Casimir bounds for Cr₈Mn₂ as a 10-site fragment of the simple cubic lattice

Sites 1, 2, 4…9 are Cr³⁺ (s = 3/2); sites 3, 10 are Mn²⁺ (s = 5/2). H = Σ J Sᵢ·Sⱼ over 12 bonds (model values, cm⁻¹):
J = 16 on 4–5, 5–6, 7–8, 8–9
J = 8 on 3–4, 9–10
J = 6 on 1–2, 1–5, 2–8, 4–7, 5–8, 6–9
Bound E₀, the lowest of its 2,359,296 energies, by splitting H into solvable pieces.

Bounds, including those in the coupled state's steps, are rounded outwards (lower ones down, upper ones up). Gaps, the slack and its shares come from the printed numbers.

If H is a sum of pieces, E₀ is at least the sum of their lowest eigenvalues. S(A) sums the spins on the sites A, so S(A)² = Σ s(s+1) + 2Σ Sᵢ·Sⱼ. Two such spins of sizes a and b, coupled to c (written a ⊗ b → c), have S(A)·S(B) = [c(c+1) − a(a+1) − b(b+1)]/2. Images are under (1 2)(3 10)(4 9)(5 8)(6 7).

Minimizing each bond, E₀ ≥ −6×6×(3/2)×(3/2 + 1) − 2×8×(3/2)×(5/2 + 1) − 4×16×(3/2)×(3/2 + 1) = −459. That would need S₅·S(1,4,6,8) = −4×3.75 = −15, below its minimum −10.5.

A star is a site with some of its neighbours. A linear program shares the couplings among stars:
  3 S₅·S(1,4,6,8) ≥ −3×(3/2)×(6 + 1) = −31.5; likewise S₈·S(2,5,7,9)
  3 S₄·S(3,5,7) ≥ −3×(3/2)×(11/2 + 1) = −29.25; likewise S₉·S(6,8,10)
  3 S₁·S(2,5) ≥ −3×(3/2)×(3 + 1) = −18; likewise S₂·S(1,8)
  10 S₅·S(4,6) ≥ −10×(3/2)×(3 + 1) = −60; likewise S₈·S(7,9)
  3 S₆·S(5,9) ≥ −3×(3/2)×(3 + 1) = −18; likewise S₇·S(4,8)
  5 S₃·S₄ ≥ −5×(3/2)×(5/2 + 1) = −26.25; likewise S₉·S₁₀
Pairs in several pieces get their full J: 2×3 = 6 on 1–2, 1–5, 4–7, 5–8; 5 + 3 = 8 on 3–4; 10 + 2×3 = 16 on 4–5, 5–6 (and pairs equivalent by symmetry). So E₀ ≥ −2×31.5 − 2×29.25 − 2×18 − 2×60 − 2×18 − 2×26.25 = −366. Bicliques such as S(1,8)·S(2,5) gain nothing.

Any state's mean energy bounds E₀ from above. A collinear state with 2, 3, 5, 7, 9 down satisfies every bond and gives −4×36 − 2×30 − 6×13.5 = −285. In a coupled state Sᵢ acts as gᵢS(A) (projection theorem), with g = 1 at first. Joining A to B adds the energy K times the product S(A)·S(B), where K = Σ J gᵢgⱼ over the bonds between them:
  Align S(3,5,7) to 11/2: g = 3/11 for s = 3/2 and 5/11 for s = 5/2.
  Align S(6,8,10) to 11/2: g = 3/11 for s = 3/2 and 5/11 for s = 5/2.
  S(6,8,10) with S₉, 11/2 ⊗ 3/2 → 4: product (20 − 35.75 − 3.75)/2 = −9.75, K = 6×(3/11) + 16×(3/11) + 8×(5/11) = 106/11, energy −2067/22; g scales by (35.75 − 9.75)/20 = 13/10 and −3/10.
  S₁ with S(6,8,9,10), 3/2 ⊗ 4 → 11/2: product (35.75 − 3.75 − 20)/2 = 6, K = 0, energy 0; g scales by (3.75 + 6)/35.75 = 3/11 and 8/11.
  S(1,6,8,9,10) with S₂, 11/2 ⊗ 3/2 → 4: product (20 − 35.75 − 3.75)/2 = −9.75, K = 6×(3/11) + 6×(156/605) = 1926/605, energy < −31.038; g scales by (35.75 − 9.75)/20 = 13/10 and −3/10.
  S(1,2,6,8,9,10) with S₄, 4 ⊗ 3/2 → 11/2: product (35.75 − 20 − 3.75)/2 = 6, K = 0, energy 0; g scales by (20 + 6)/35.75 = 8/11 and 3/11.
  S(1,2,4,6,8,9,10) with S(3,5,7), 11/2 ⊗ 11/2 → 0: product (0 − 35.75 − 35.75)/2 = −35.75, K = 6×(156/605)×(3/11) + 8×(3/11)×(5/11) + 16×(3/11)×(3/11) + 6×(3/11)×(3/11) + 2×16×(8112/33275)×(3/11) + 6×(8112/33275)×(3/11) > 5.57655, energy < −199.361.
So E₀ ≤ −2067/22 − 31.038 − 199.361 < −324.35, with S = 0.

method | certified E₀ | relative gap to −337.15
12 bonds | ≥ −459.00 | 36%
+ 34 stars | ≥ −366.00 | 8.6%
+ 3 bicliques | ≥ −366.00 | 8.6%
+ mixtures of S(A)², S(B)², S(A)·S(B) (0.7 s) | ≥ −366.00 | 8.6%
SDP, ⟨O†O⟩ ≥ 0 for O linear in the spins (25 moments, <0.1 s) | ≥ −466.66 | 38%
SDP, O quadratic (560 moments, 0.4 s) | ≥ −338.00 | 0.25%
collinear | ≤ −285.00 | 15%
coupled | ≤ −324.35 | 3.8%
matrix-product state (80 multiplets kept, S = 0, 0.7 s) | ≤ −337.15 | 0

Uncertified ⟨Sᵢ·Sⱼ⟩, averaged over images, in the matrix-product state (coupled state in brackets): −3.11 (−2.66) on 1–2, −2.26 (−2.51) on 1–5, −4.55 (−4.43) on 3–4, −2.63 (−2.66) on 4–5, −2.31 (−2.66) on 4–7, −2.94 (−2.38) on 5–6, −2.08 (−2.38) on 5–8. The last split's slack, −337.15 + 366 = 28.85, divides among its pieces by how far their means in that state (from unrounded correlations) exceed their minima:
piece | mean | minimum | share with images
10 S₅·S(4,6) | −55.7 | −60 | 30%
5 S₃·S₄ | −22.77 | −26.25 | 24%
3 S₆·S(5,9) | −15.8 | −18 | 15%
3 S₁·S(2,5) | −16.1 | −18 | 13%
3 S₅·S(1,4,6,8) | −29.74 | −31.5 | 12%
3 S₄·S(3,5,7) | −28.49 | −29.25 | 5%
Rounding makes the shares total 99%.